Nine spin-½ electrons on Haldane's sphere at 2l = 7 with V₀ repulsion, total spin 1/2

N = 9 spin-½ electrons share the 8 orbitals of one Landau level on a sphere, a finite shell with l = 7/2. That is one flux quantum below the value 2l = N − 1 of the ferromagnetic ν = 1 state. With n_m the number of pairs of angular momentum 2l − m (spin triplets for odd m, singlets otherwise), and Haldane's pseudopotentials V_m as coefficients,
H = n₀.
Bound the lowest energy E with total spin S = 1/2.

After allowing for any numerical error, bounds are rounded outwards (lower ones down, upper ones up), and the certificate's constant down. Gaps come from the printed numbers.

The 8 numbers n_m ≥ 0 sum to 36, of which S(S + 1)/2 + 3N(N − 2)/8 = 24 are triplets. Spread evenly over the pair states they give 5.0000, the mean energy of all 2,352 states with S = S_z = 1/2. The best S = 1/2 vector in 313 occupation states (60 ms) gives E ≤ 1.8751. Gaps to the upper bound are given as shares of the 3.1249 gained below that mean.

Minimizing ⟨H⟩ over mean n_m, under conditions that every state obeys, bounds E from below. The rank-k density multipole has the square G_k = 9 + 2 Σ R_k(m) n_m ≥ 0, where the 6j symbol in R_k(m) = 8(−1)^m{7/2 7/2 7−m; 7/2 7/2 k} makes it a polynomial in x = (7 − m)(8 − m)/31.5 − 1: R₁ = x, R₂ = (63 x² + 2 x − 21)/40. The spin density gives G′_k = 27 + 2 (Σ_triplet − 3 Σ_singlet) R_k n_m ≥ 0. The seven holes form h_m = n_m − (1/8) w_m ≥ 0 pairs in a channel of w_m states, so n₀ ≥ 15/8, n₁ ≥ 39/8, n₂ ≥ 11/8 and so on.
The G_k with k ≤ 2 leave the bound at the trivial 0.
With G₁, …, G₃ alone, the minimum 0.0482 has n₀ ≈ 0.048295, n₁ ≈ 18.96, n₃ = 31/22, n₄ ≈ 11.95 and n₅ = 349/96, where R₃ ≈ 0.212, −0.515, 0.437, 0.403, −0.048 and G₁ = G₂ = G₃ = 0.
With G₁, …, G₄ alone, the minimum 1.0380 has n₀ ≈ 1.038, n₁ ≈ 15.43, n₂ ≈ 2.17, n₃ ≈ 5.77, n₄ ≈ 8.79 and n₇ = 269/96, where R₄ ≈ 0.071, −0.333, 0.446, 0.111, −0.437, 1.000 and G₁ = G₂ = G₃ = G₄ = 0.
With G₁, …, G₅ alone, the minimum 1.0793 has n₀ ≈ 1.0793, n₁ ≈ 15.29, n₂ ≈ 1.89, n₃ ≈ 7.87, n₄ = 5.25, n₅ = 27/32 and n₆ ≈ 3.78, where R₅ ≈ 0.016, −0.124, 0.363, −0.446, −0.013, 0.524, −0.048 and G₁ = G₂ = G₃ = G₄ = G₅ = 0.
Each row gives the bound, and the multipole that its minimum violates most (relative to its constant term), both from unrounded n_m.
conditions | E ≥ | gap | worst multipole | time
G_k, k ≤ 2 | 0.0000 | 60% | G₃ = −17 | <1 ms
G_k, k ≤ 3 | 0.0482 | 58% | G₄ = −16 | <1 ms
G_k, k ≤ 4 | 1.0380 | 27% | G₅ = −4.2 | <1 ms
G_k, k ≤ 5 | 1.0793 | 25% | G′₂ = −4.6 | 1 ms
all G_k, G′_k | 1.0851 | 25% | all ≥ 0 | 2 ms
+ holes | 1.8750 | 0.0032% | all ≥ 0 | 4 ms

A rounded certificate for the full linear program subtracts
h₀
from H, leaving the constant 1.875000 and pair energies ≥ 0.000000. So E ≥ 0 + 1.875000 ≥ 1.8750.

In all, 1.8750 ≤ E ≤ 1.8751.

The mean n_m at each optimum, and the structure factor from all the unrounded n_m (uncertified):
m | x | spread evenly | linear program | best trial
0 | 0.78 | 5.00 | 1.88 | 1.88
1 | 0.33 | 11.14 | 12.33 | 13.20
2 | −0.05 | 3.67 | 4.96 | 3.99
3 | −0.37 | 7.71 | 9.42 | 7.16
4 | −0.62 | 2.33 | 1.04 | 3.99
5 | −0.81 | 4.29 | 1.88 | 3.11
6 | −0.94 | 1.00 | 4.12 | 2.14
7 | −1.00 | 0.86 | 0.38 | 0.54
G_k/9 for k = 1, …, 7, linear program: 0, 0.04, 0, 1.02, 0.22, 0.13, 1.35.
Best trial: 0.01, 0.09, 0.17, 0.30, 0.47, 0.69, 1.01.

The same conditions, spin by spin, put each of S = 1/2, 3/2, 5/2 and 7/2 between 1.8750 and 1.8751.
No spin is excluded for the ground state. A Zeeman term −B S_z forces S = 7/2 when B > 0.0001.